Two-electron density-matrix bounds for 1,2-dithiete (C₂H₂S₂), (12e, 12o)

The model geometry is planar C2v, with these bond lengths in Å: C1–C2 1.35; C1–S2, C2–S1 1.76; S1–S2 2.12; C1–H1, C2–H2 1.08. Angle: H1–C1–C2 132°. H is the Coulomb Hamiltonian of 12 electrons in the 12 natural orbitals of a ¹A₁ CASSCF/cc-pVDZ solution, with 17 inner orbitals (7 a₁, 2 a₂, 2 b₁, 6 b₂) kept full. This finite model is defined by its integrals in double precision, and its lower bounds say nothing about the continuum.

Orbitals (C2v labels; main atomic weights):
1 (a₁): σ(C1–C2); C 2s 66%, H 1s 14%
2 (b₂): σ(C–H); H 1s 43%, C 2p 33%
3 (a₁): σ(C–C, C–H); C 2p 62%, H 1s 25%
4 (b₂): mixed; S 3p 54%, C 2p 31%
5 (a₁): σ(C–C, C–S); C 2p 63%, S 3p 32%
6 (b₁): π(C1–C2); C 2p 98%
7 (a₂): π*(C1–C2); C 2p 92%
8 (a₁): σ*(C–S); S 3p 38%, C 2p 26%, C 2s 20%
9 (b₂): σ*(C–C, C–S); C 2s 46%, S 3p 30%
10 (b₂): σ*(C1–C2); C 2p 61%, C 2s 18%
11 (a₁): σ*(C–H); H 1s 53%, C 2p 27%
12 (b₂): σ*(C–C, C–H); C 2p 57%, H 1s 37%

The determinant Φ with occupations |222222000000⟩ lies at −871.9077 hartree. E is H's lowest singlet eigenvalue, in millihartree (mEh) from there, and −E will be called the correlation energy. How closely does each positivity condition bound E, and what does it forbid?

Energy bounds are rounded outwards (lower ones down, upper ones up). The gaps and percentages that follow come from the printed numbers, and are rounded down where marked ≥.

⟨H⟩ is linear in the one- and two-electron density matrices (the moments), so its minimum under conditions that every state obeys is a lower bound, here certified in interval arithmetic. The minimizing moments are called the optimum. With annihilators a, occupations n = a†a and their total N, ⟨B†B⟩ ≥ 0 for any linear combination B of monomials aa (D), a†a† (Q) or a†a (G). For aaa (T1) or a†aa (T2), the three-electron terms cancel in ⟨B†B + BB†⟩ ≥ 0. The moments are spin-invariant, and obey the sum rules ⟨X(N − 12)⟩ = ⟨XS_z⟩ = 0 for X = 1 or a†a. So the 12 electrons form 21 singlet and 45 triplet pairs, as do the 12 holes. The 1,692 distinct moments fill blocks of these sizes.
operators | A₁ | A₂ | B₁ | B₂
D, Q, spin 0 | 32 | 10 | 10 | 26
D, Q, spin 1 | 20 | 10 | 10 | 26
G, spin 0 | 52 | 20 | 20 | 52
G, spin 1 | 52 | 20 | 20 | 52
T1, spin 1/2 | 185 | 101 | 101 | 185
T1, spin 3/2 | 65 | 45 | 45 | 65
T2, spin 1/2 | 560 | 304 | 304 | 560
T2, spin 3/2 | 250 | 146 | 146 | 250

H couples Φ by V = 142 mEh to a function with occupations |222220200000⟩ that lies Δ = 722 above it, so those two alone reach about Δ/2 − √(V² + Δ²/4) = −27. Full CI (58,016 ¹A₁ functions) gives a state Ψ with the leading weights |222222000000⟩ 0.912, |222220200000⟩ 0.022, |222211100100⟩ 0.0044, |222112011000⟩ 0.0040, |122221101000⟩ 0.0032, |222121110000⟩ 0.0030 and occupations 1.984, 1.979, 1.978, 1.972, 1.972, 1.932, 0.069, 0.029, 0.025, 0.022, 0.020, 0.018. Ψ proves E ≤ −149.287 and is numerically exact, so a lower bound's gap to that is its own slack. Among cheaper upper bounds, CISD (227 functions) gives −138.1, CISDT (1,647 functions) gives −139.0 and CISDTQ (7,442 functions) gives −148.85.

In the ladder, Pauli caps each spin orbital at one electron. An eigenvalue is the least value of a condition's mean square over B with coefficients of norm 1, and the last column has those below −10⁻⁵ of the next two conditions, at each optimum.
conditions | E ≥ | gap | gap over −E | seconds | eigenvalues
D | −10860 | 10710.713 | 7175% | 1.1 | Q −4.8, G −29
D+Pauli | −7758 | 7608.713 | 5097% | 1.1 | Q −1.0, G −8.3
DQ | −4031 | 3881.713 | 2600% | 1.4 | G −5.0, T1 −0.50
DG | −189.5 | 40.213 | 27% | 1.8 | Q −0.047, T1 −0.046
DQG | −182.9 | 33.613 | 23% | 1.9 | T1 −0.012, T2 −0.017
DQG+T1 | −160.92 | 11.633 | 7.8% | 5.3 | T2 −0.0043
DQG+T2 | −150.117 | 0.830 | 0.56% | 51 | –
DQG+T1+T2 | −150.117 | 0.830 | 0.56% | 57 | –

D alone lets orbital 2 [σ(C–H)] hold 4.08 electrons, and Pauli closes 29% of the D gap.

The D+Pauli optimum violates Q, for example on orbitals 1 [σ(C1–C2)], 2 [σ(C–H)], 3 [σ(C–C, C–H)] and 4 [mixed]. Take B₁ = a†₁↑a†₂↑ and B₂ = a†₃↑a†₄↑.
rounded mean of | Ψ | D+Pauli
B₁†B₁ = (1−n₁↑)(1−n₂↑) = 1 − n₁↑ − n₂↑ + n₁↑n₂↑ | 0.000 | −0.088
B₂†B₂ = (1−n₃↑)(1−n₄↑) = 1 − n₃↑ − n₄↑ + n₃↑n₄↑ | 0.000 | −0.245
B₁†B₂ = a₂↑a₁↑a†₃↑a†₄↑ = a†₃↑a†₄↑a₂↑a₁↑ | 0.000 | 0.738
The last column's −0.245 for B₂ is already impossible, and the cross term makes it worse. For B = B₁ − B₂, ⟨B†B⟩ = −0.088 − 0.245 − 2×0.738 = −1.809, against 0.000 in Ψ. In all, Q closes 49% of the D+Pauli gap. Imposing this 2×2 block alone gives E ≥ −7618, or 3.8% of the gain from Q. All of Q on these 4 orbitals gives E ≥ −6563, or 32% of that gain.

The DQ optimum violates G, for example on orbitals 6 [π(C1–C2)] and 7 [π*(C1–C2)]. For B = a†₆↑a₇↑, B†B = (1−n₆↑)n₇↑ = n₇↑ − n₆↑n₇↑ has the mean 0.032 in Ψ, but −1.943 in that optimum. In all, G closes 99.1% of the DQ gap. Imposing this inequality alone gives E ≥ −4014, or 0.4% of the gain from G. All of G on these 2 orbitals gives E ≥ −4012, or 0.5% of that gain.

The DG optimum violates Q, for example on orbitals 4 [mixed], 6 [π(C1–C2)] and 7 [π*(C1–C2)]. Take B₁ = a†₇↑a†₇↓, B₂ = a†₆↑a†₆↓ and B₃ = a†₄↑a†₄↓.
rounded mean of | Ψ | DG
B₁†B₁ = (1−n₇↑)(1−n₇↓) = 1 − n₇↑ − n₇↓ + n₇↑n₇↓ | 0.956 | 0.954
B₂†B₂ = (1−n₆↑)(1−n₆↓) = 1 − n₆↑ − n₆↓ + n₆↑n₆↓ | 0.025 | 0.030
B₃†B₃ = (1−n₄↑)(1−n₄↓) = 1 − n₄↑ − n₄↓ + n₄↑n₄↓ | 0.005 | 0.006
B₁†B₂ = a₇↓a₇↑a†₆↑a†₆↓ = a†₆↑a†₆↓a₇↓a₇↑ | −0.151 | −0.158
B₁†B₃ = a₇↓a₇↑a†₄↑a†₄↓ = a†₄↑a†₄↓a₇↓a₇↑ | −0.008 | −0.034
B₂†B₃ = a₆↓a₆↑a†₄↑a†₄↓ = a†₄↑a†₄↓a₆↓a₆↑ | 0.002 | −0.014
For B = B₁ + 4B₂ + 4B₃, the last column gives ⟨B†B⟩ = 0.954 + 16×0.030 + 16×0.006 − 8×0.158 − 8×0.034 − 32×0.014 = −0.454, against 0.228 in Ψ. In all, Q closes 16% of the DG gap. Imposing this 3×3 block alone gains next to nothing. All of Q on these 3 orbitals gains next to nothing.

The DQG optimum violates T1, for example on orbitals 6 [π(C1–C2)] and 7 [π*(C1–C2)]. For B = a₇↑a₆↓a₆↑ (braces are anticommutators), {B†, B} = n₆↑n₆↓n₇↑ + (1−n₆↑)(1−n₆↓)(1−n₇↑) = 1 − n₆↑ − n₆↓ − n₇↑ + n₆↑n₆↓ + n₆↑n₇↑ + n₆↓n₇↑ has the mean 0.0013 in Ψ, but −0.0016 in that optimum. In all, T1 closes 65% of the DQG gap. Imposing this inequality alone gains next to nothing. All of T1 on these 2 orbitals gains next to nothing.

The DQG optimum violates T2, for example on orbitals 1 [σ(C1–C2)], 6 [π(C1–C2)], 7 [π*(C1–C2)] and 9 [σ*(C–C, C–S)]. Take B₁ = a†₁↓a₉↑a₇↑, B₂ = a†₉↓a₇↑a₁↑ and B₃ = a†₇↓a₇↑a₆↑.
rounded mean of | Ψ | DQG
{B₁†, B₁} = (1−n₁↓)n₇↑n₉↑ + n₁↓(1−n₇↑)(1−n₉↑) = n₁↓ − n₁↓n₇↑ − n₁↓n₉↑ + n₇↑n₉↑ | 0.9494 | 0.9524
{B₂†, B₂} = n₁↑n₇↑(1−n₉↓) + (1−n₁↑)(1−n₇↑)n₉↓ | 0.0323 | 0.0302
{B₃†, B₃} = n₆↑n₇↑(1−n₇↓) + (1−n₆↑)(1−n₇↑)n₇↓ | 0.0042 | 0.0016
{B₁†, B₂} = [n₇↑ + (1−n₇↑)]a†₉↑a†₉↓a₁↓a₁↑ = a†₉↑a†₉↓a₁↓a₁↑ | −0.0160 | 0.0057
{B₁†, B₃} = [n₇↑ + (1−n₇↑)]a†₇↓a†₉↑a₆↑a₁↓ = a†₇↓a†₉↑a₆↑a₁↓ | 0.0246 | 0.0466
{B₂†, B₃} = −[n₇↑ + (1−n₇↑)]a†₁↑a†₇↓a₉↓a₆↑ = −a†₁↑a†₇↓a₉↓a₆↑ | −0.0052 | −0.0077
For B = B₁ − 3B₂ − 12B₃, the last column gives ⟨B†B + BB†⟩ = 0.9524 + 9×0.0302 + 144×0.0016 − 6×0.0057 − 24×0.0466 − 72×0.0077 = −0.2524, against 0.9761 in Ψ. In all, T2 closes 98% of the DQG gap. Imposing this 3×3 block alone gains next to nothing. All of T2 on these 4 orbitals gives E ≥ −182.7, or 0.6% of the gain from T2.

T2 closes 93% of the DQG+T1 gap. Its eigenvalue −0.0043 at that optimum belongs to B = 0.26 a†₇↑a₉↑a₆↑ + 0.22 a†₇↓a₉↓a₆↑ + 0.19 a†₈↑a₉↑a₄↑ + 0.16 a†₉↑a₈↑a₄↑ − 0.15 n₁₀↑a₁↑ + …

The optima's moments, here and above, are uncertified. In this selection, n with no arrow counts both spins, and S is an orbital's spin.
rounded mean of | Ψ | DQG+T1+T2 | DQG+T1 | DQG | DQ
n₁ | 1.984 | 1.984 | 1.982 | 1.975 | 1.000
n₂ | 1.979 | 1.979 | 1.977 | 1.971 | 1.000
n₃ | 1.978 | 1.978 | 1.975 | 1.975 | 1.000
n₄ | 1.972 | 1.972 | 1.968 | 1.964 | 1.000
n₅ | 1.972 | 1.971 | 1.968 | 1.969 | 1.000
n₆ | 1.932 | 1.931 | 1.924 | 1.918 | 1.000
n₇ | 0.069 | 0.070 | 0.074 | 0.081 | 1.000
n₈ | 0.029 | 0.029 | 0.036 | 0.037 | 1.000
n₉ | 0.025 | 0.026 | 0.030 | 0.031 | 1.000
n₁₀ | 0.022 | 0.022 | 0.024 | 0.028 | 1.000
n₁₁ | 0.020 | 0.021 | 0.023 | 0.028 | 1.000
n₁₂ | 0.018 | 0.018 | 0.018 | 0.023 | 1.000
a†₇↑a†₇↓a₆↓a₆↑ | −0.151 | −0.152 | −0.151 | −0.152 | 0.000
a†₈↑a†₈↓a₄↓a₄↑ | −0.046 | −0.046 | −0.043 | −0.047 | 0.000
a†₈↑a†₈↓a₅↓a₅↑ | −0.043 | −0.043 | −0.053 | −0.046 | 0.000
S₆·S₇ | −0.008 | −0.008 | −0.007 | −0.007 | 1.832
S₈·S₉ | −0.005 | −0.005 | −0.004 | −0.007 | −0.174

So −150.117 ≤ E ≤ −149.287. CISD provably holds at least 138.1/182.9 ≥ 75.5% of the correlation energy by DQG, and 138.1/150.117 ≥ 91.9% by DQG+T1+T2.